Ground-state bootstrap of a chain of quartic oscillators

On the whole of ℝ³, with ħ = 1, H = ½(p_x² + p_y² + p_z²) + V and
  V = (x² + y² + z²) + (x⁴ + y⁴ + z⁴) + (x − y)⁴ + 0.1(y − z)⁴.
Bound the ground energy E₀ on both sides.

Bounds, including derived ones, are rounded outwards (lower ones down, upper ones up). Widths and growth factors come from the printed numbers, and keep two significant digits.

Expanded, V = 2x⁴ − 4x³y + 6x²y² − 4xy³ + 2.1y⁴ − 0.4y³z + 0.6y²z² − 0.4yz³ + 1.1z⁴ + x² + y² + z². The ground state is invariant under (x, y, z) → (−x, −y, −z). The partial derivatives of V are
  V_x = 8x³ − 12x²y + 12xy² − 4y³ + 2x
  V_y = −4x³ + 12x²y − 12xy² + 8.4y³ − 1.2y²z + 1.2yz² − 0.4z³ + 2y
  V_z = −0.4y³ + 1.2y²z − 1.2yz² + 4.4z³ + 2z
Stationarity, ⟨[H, O]⟩ = 0, gives
  O = xp_x: ⟨p_x²⟩ = 8⟨x⁴⟩ − 12⟨x³y⟩ + 12⟨x²y²⟩ − 4⟨xy³⟩ + 2⟨x²⟩
  O = yp_y: ⟨p_y²⟩ = −4⟨x³y⟩ + 12⟨x²y²⟩ − 12⟨xy³⟩ + 8.4⟨y⁴⟩ − 1.2⟨y³z⟩ + 1.2⟨y²z²⟩ − 0.4⟨yz³⟩ + 2⟨y²⟩
  O = zp_z: ⟨p_z²⟩ = −0.4⟨y³z⟩ + 1.2⟨y²z²⟩ − 1.2⟨yz³⟩ + 4.4⟨z⁴⟩ + 2⟨z²⟩
  O = xp_y − yp_x: −4⟨x⁴⟩ + 4⟨x³y⟩ − 3.6⟨xy³⟩ − 1.2⟨xy²z⟩ + 1.2⟨xyz²⟩ − 0.4⟨xz³⟩ + 4⟨y⁴⟩ = 0
  O = xp_z − zp_x: −8⟨x³z⟩ + 12⟨x²yz⟩ − 0.4⟨xy³⟩ − 10.8⟨xy²z⟩ − 1.2⟨xyz²⟩ + 4.4⟨xz³⟩ + 4⟨y³z⟩ = 0
So E₀ = ⟨ε⟩, with ε = 6x⁴ − 12x³y + 18x²y² − 12xy³ + 6.3y⁴ − 1.2y³z + 1.8y²z² − 1.2yz³ + 3.3z⁴ + 2x² + 2y² + 2z².

Every state has ⟨O†O⟩ ≥ 0, and the ground state also has ⟨O†[H, O]⟩ ≥ 0, as O cannot lower its energy. For O = ∂_x + W, with a polynomial W, these are ⟨P⟩ ≥ 0 and ⟨N⟩ ≥ 0, where
  P = xV_x + W² − W_x, N = ½V_xx − 2WV_x + 0.5|∇W|², and likewise in the other variables.

From below:
  O = ∂_x + 2.3x − 0.4y: P₁ = 8x⁴ − 12x³y + 12x²y² − 4xy³ + 7.29x² − 1.84xy + 0.16y² − 2.3
  O = ∂_y − 0.4x + 2.3y − 0.1z: P₂ = −4x³y + 12x²y² − 12xy³ + 8.4y⁴ − 1.2y³z + 1.2y²z² − 0.4yz³ + 0.16x² − 1.84xy + 0.08xz + 7.29y² − 0.46yz + 0.01z² − 2.3
  O = ∂_z − 0.1y + 1.8z: P₃ = −0.4y³z + 1.2y²z² − 1.2yz³ + 4.4z⁴ + 0.01y² − 0.36yz + 5.24z² − 1.8
  ε − 0.5P₁ − 0.5P₂ − 0.5P₃ = 2x⁴ − 4x³y + 6x²y² − 4xy³ + 2.1y⁴ − 0.4y³z + 0.6y²z² − 0.4yz³ + 1.1z⁴ − 1.725x² + 1.84xy − 0.04xz − 1.73y² + 0.41yz − 0.625z² + 3.2
This equals 2.67 + vᵀGv, where the positive pivots of G's Gaussian elimination show that it is a sum of squares:
  v = (z², yz, y², xz, xy, x², 1), G = [1.1, −0.2, 0.05, 0, 0.04, −0.09, −0.3125; −0.2, 0.5, −0.2, −0.04, 0.04, −0.18, 0.205; 0.05, −0.2, 2.1, −0.04, −2, 1.7, −0.865; 0, −0.04, −0.04, 0.18, 0.18, 0, −0.02; 0.04, 0.04, −2, 0.18, 2.6, −2, 0.92; −0.09, −0.18, 1.7, 0, −2, 2, −0.8625; −0.3125, 0.205, −0.865, −0.02, 0.92, −0.8625, 0.53], pivots ≈ 1.1, 0.46, 2.0, 0.17, 0.55, 0.30, 0.018
Hence E₀ ≥ 2.67.

From above:
  O = ∂_x + 3.3x − 0.3y: N₄ = −52.8x⁴ + 84x³y − 86.4x²y² + 33.6xy³ − 2.4y⁴ − 1.2x² − 10.8xy + 6y² + 6.49
  O = ∂_y − 0.3x + 3.4y − 0.1z: N₅ = −2.4x⁴ + 34.4x³y − 0.8x³z − 88.8x²y² + 2.4x²yz + 86.64xy³ − 3.12xy²z + 0.72xyz² − 0.24xz³ − 57.12y⁴ + 9.84y³z − 8.4y²z² + 2.96yz³ − 0.08z⁴ + 6x² − 10.8xy − y² − 0.8yz + 0.6z² + 6.83
  O = ∂_z − 0.1y + 2.6z: N₆ = −0.08y⁴ + 2.32y³z − 6.48y²z² + 7.12yz³ − 22.88z⁴ + 0.6y² − 0.8yz − 3.8z² + 4.385
  −ε − 0.16N₄ − 0.16N₅ − 0.22N₆ = 2.832x⁴ − 6.944x³y + 0.128x³z + 10.032x²y² − 0.384x²yz − 7.2384xy³ + 0.4992xy²z − 0.1152xyz² + 0.0384xz³ + 3.2408y⁴ − 0.8848y³z + 0.9696y²z² − 0.84yz³ + 1.7464z⁴ − 2.768x² + 3.456xy − 2.932y² + 0.304yz − 1.26z² − 3.0959
This equals −4.07 + vᵀGv:
  v = (z², yz, y², xz, xy, x², 1), G = [1.7464, −0.42, 0.22, 0.0192, −0.01, −0.06, −0.63; −0.42, 0.5296, −0.4424, −0.0476, 0.23, −0.05, 0.152; 0.22, −0.4424, 3.2408, 0.0196, −3.6192, 2.7, −1.466; 0.0192, −0.0476, 0.0196, 0.12, −0.142, 0.064, 0; −0.01, 0.23, −3.6192, −0.142, 4.632, −3.472, 1.728; −0.06, −0.05, 2.7, 0.064, −3.472, 2.832, −1.384; −0.63, 0.152, −1.466, 0, 1.728, −1.384, 0.9741], pivots ≈ 1.7, 0.43, 2.9, 0.12, 0.26, 0.19, 0.029
Hence E₀ ≤ 4.07.

Give weight 1 to x, y and z and weight 2 to each momentum. Both conditions, for all O up to a total weight, and stationarity, for products of two such O, form a semidefinite program in the moments. Its least and greatest ⟨H⟩ bound E₀, and its duals are checked exactly. The width between the bounds is relative to the zero-point energy, E₀ − min V ≈ 3.20.

constraints | free moments | lower | upper | width | seconds
⟨V⟩ with position moments only | 21 | 0 | none | — | 0.03
weight 2, without ⟨O†[H, O]⟩ ≥ 0 | 18 | 2.77 | none | — | 0.03
weight 2 (13 operators) | 18 | 2.77 | 3.89 | 0.35 | 0.05
weight 3 (32 operators) | 52 | 3.1976 | 3.236 | 0.012 | 0.3
weight 4 (71 operators) | 109 | 3.2001075 | 3.20041 | 9.5×10⁻⁵ | 3
weight 5 (140 operators) | 225 | 3.20011605 | 3.20011636 | 9.7×10⁻⁸ | 41

Trial states give E₀ ≤ 3.292 (Hartree product) and E₀ ≤ 3.20011607 (24 oscillator states a variable). The bootstrap's upper bound passes the first at weight 3.

With constraints left out at weight 4, each bound's distance from the opposite end of the best interval, [3.20011605, 3.20011607], grows by the factor in brackets:

restriction | lower | upper
no O above weight 2 mixes variables | 3.185 (×1800) | 3.239 (×130)
no O above weight 2 mixes three variables | 3.2001064 (×1.1) | 3.20044 (×1.1)
⟨O†[H, O]⟩ ≥ 0 only to weight 3, stationarity kept | 3.1976 (×290) | 3.236 (×120)
⟨O†O⟩ only to weight 3 | 3.1984 (×200) | 3.2072 (×24)

The same constraints bound other means. The further columns are uncertified.

mean of | certified at weight 4 | a loose optimum at weight 2, without ⟨O†[H, O]⟩ ≥ 0 | Hartree product state
x² | [0.19696, 0.19703] | 0.23 | 0.18
y² | [0.19191, 0.19199] | 0.22 | 0.17
z² | [0.22528, 0.22544] | 0.27 | 0.23
xy | [0.04336, 0.04343] | 0.035 | 0 within 10⁻⁴
yz | [0.008039, 0.008098] | 0.0065 | 0 within 10⁻⁴
xz | [0.002772, 0.002821] | 0.0021 | 0 within 10⁻⁴
x⁴ | [0.11025, 0.11031] | 0.087 | 0.088
p_x² | [1.34977, 1.34998] | 1.13 | 1.42

The covariance of x and y is in [0.04336, 0.04343], so they are correlated. The variance of y is at least 0.191, so the dipole sum rule makes its polarizability at least 4 × 0.191² ≥ 0.145. The harmonic approximation min V + ½Σω, with min V ≈ 0 and ω ≈ 1.41, 1.41, 1.41, gives 2.115, which is provably too low.